The bottom of a frustrated band on an infinite decorated chain of four sites per cell

The operator cᵢ† puts a particle on site i. H is the sum of h over all shifts of the site numbers by multiples of 4. Enclose the lowest one-particle energy E₀ for
  (a) h = (2c₁†c₂ + c₁†c₄ − c₂†c₃ + 2c₂†c₄ + c₂†c₇ + 2c₃†c₇ + h.c.) + c₁†c₁ + c₂†c₂ + 2c₃†c₃ + c₄†c₄
  (b) h = (−2c₁†c₂ − c₁†c₄ + c₂†c₃ − 2c₂†c₄ − 2c₂†c₇ − c₃†c₇ + h.c.) + 2c₂†c₂
  (c) h = (c₁†c₂ + 2c₁†c₄ − c₂†c₃ + c₂†c₄ − c₂†c₇ − c₃†c₇ + h.c.) + c₁†c₁ + c₄†c₄
  (d) h = (−c₁†c₂ − c₁†c₄ + c₂†c₃ + 2c₂†c₄ − c₂†c₇ + c₃†c₇ + h.c.) + c₄†c₄

Bounds are rounded outwards (lower ones down, upper ones up). Percentages come from the rounded numbers as printed.

(a) For amplitudes that gain a phase z = exp(ik) per cell, H becomes
  [1, 2, 0, 1]
  [2, 1, −1 + z, 2]
  [0, −1 + z⁻¹, 2 + 2z + 2z⁻¹, 0]
  [1, 2, 0, 1]
Making every hopping negative can only lower E₀, as replacing ψ by |ψ| shows. The least ratio Hψ/ψ of any positive ψ is then a lower bound (Barta). With all hoppings negative and z = 1, (4, 7, 8, 4) goes to (−14, −25, −30, −14), so E₀ ≥ −15/4 = −3.75.

With the true signs, and x = cos k in [−1, 1], the leading minors of H + 3.4 are
  4.4
  15.36
  70.24x + 74.144 ≥ 3.904, least at x = −1
  251.056x + 252.6336 ≥ 1.5776, least at x = −1
The last is never negative and the others are positive, so by Sylvester's criterion E₀ ≥ −3.4. But det(H + 3.3) = 230.208x + 223.6971 is −6.5109 at x = −1, so a level lies below −3.3.

Hence −3.4 ≤ E₀ ≤ −3.3, a gap of 2.2% of the upper bound's depth below the spectrum's mean (at 5/4). Numerically (uncertified) E₀ ≈ −3.3816, so the upper bound has 82% of the slack.

(b) Now H(z) is
  [0, −2, 0, −1]
  [−2, 2, 1 − 2z, −2]
  [0, 1 − 2z⁻¹, −z − z⁻¹, 0]
  [−1, −2, 0, 0]
With all hoppings negative and z = 1, (3, 5, 6, 3) goes to (−13, −20, −27, −13), so E₀ ≥ −9/2 = −4.5.

With the true signs, the leading minors of H + 3.3 are
  3.3
  13.49
  −13.78x + 28.017 ≥ 14.237, least at x = 1
  3.526x + 10.0061 ≥ 6.4801, least at x = −1
So E₀ ≥ −3.3. But det(H + 3.2) = 8.064x + 0.0336 is −8.0304 at x = −1, so a level lies below −3.2.

Hence −3.3 ≤ E₀ ≤ −3.2, a gap of 2.7% of the upper bound's depth below the spectrum's mean (at 1/2). Numerically E₀ ≈ −3.2568, so the upper bound has 57% of the slack.

(c) Now H(z) is
  [1, 1, 0, 2]
  [1, 0, −1 − z, 1]
  [0, −1 − z⁻¹, −z − z⁻¹, 0]
  [2, 1, 0, 1]
With all hoppings negative and z = 1, (3, 7, 9, 3) goes to (−10, −24, −32, −10), so E₀ ≥ −32/9 ≥ −3.56.

With the true signs, the leading minors of H + 3.4 are
  4.4
  13.96
  −36.72x + 38.664 ≥ 1.944, least at x = 1
  −125.568x + 130.5216 ≥ 4.9536, least at x = 1
So E₀ ≥ −3.4. But det(H + 3.3) = −115.414x + 113.6361 is −1.7779 at x = 1, so a level lies below −3.3.

Hence −3.4 ≤ E₀ ≤ −3.3, a gap of 2.6% of the upper bound's depth below the spectrum's mean (at 1/2). Numerically E₀ ≈ −3.3280, so the lower bound has 72% of the slack.

(d) Now H(z) is
  [0, −1, 0, −1]
  [−1, 0, 1 − z, 2]
  [0, 1 − z⁻¹, z + z⁻¹, 0]
  [−1, 2, 0, 1]
With all hoppings negative and z = 1, (3, 7, 8, 4) goes to (−11, −27, −30, −13), so E₀ ≥ −27/7 ≥ −3.86.

With the true signs, the leading minors of H + 3.6 are
  3.6
  11.96
  31.12x + 35.856 ≥ 4.736, least at x = −1
  113.152x + 116.5376 ≥ 3.3856, least at x = −1
So E₀ ≥ −3.6. But det(H + 3.5) = 103.75x + 100.4375 is −3.3125 at x = −1, so a level lies below −3.5.

Hence −3.6 ≤ E₀ ≤ −3.5, a gap of 2.7% of the upper bound's depth below the spectrum's mean (at 1/4). Numerically E₀ ≈ −3.5514, so the upper bound has 51% of the slack.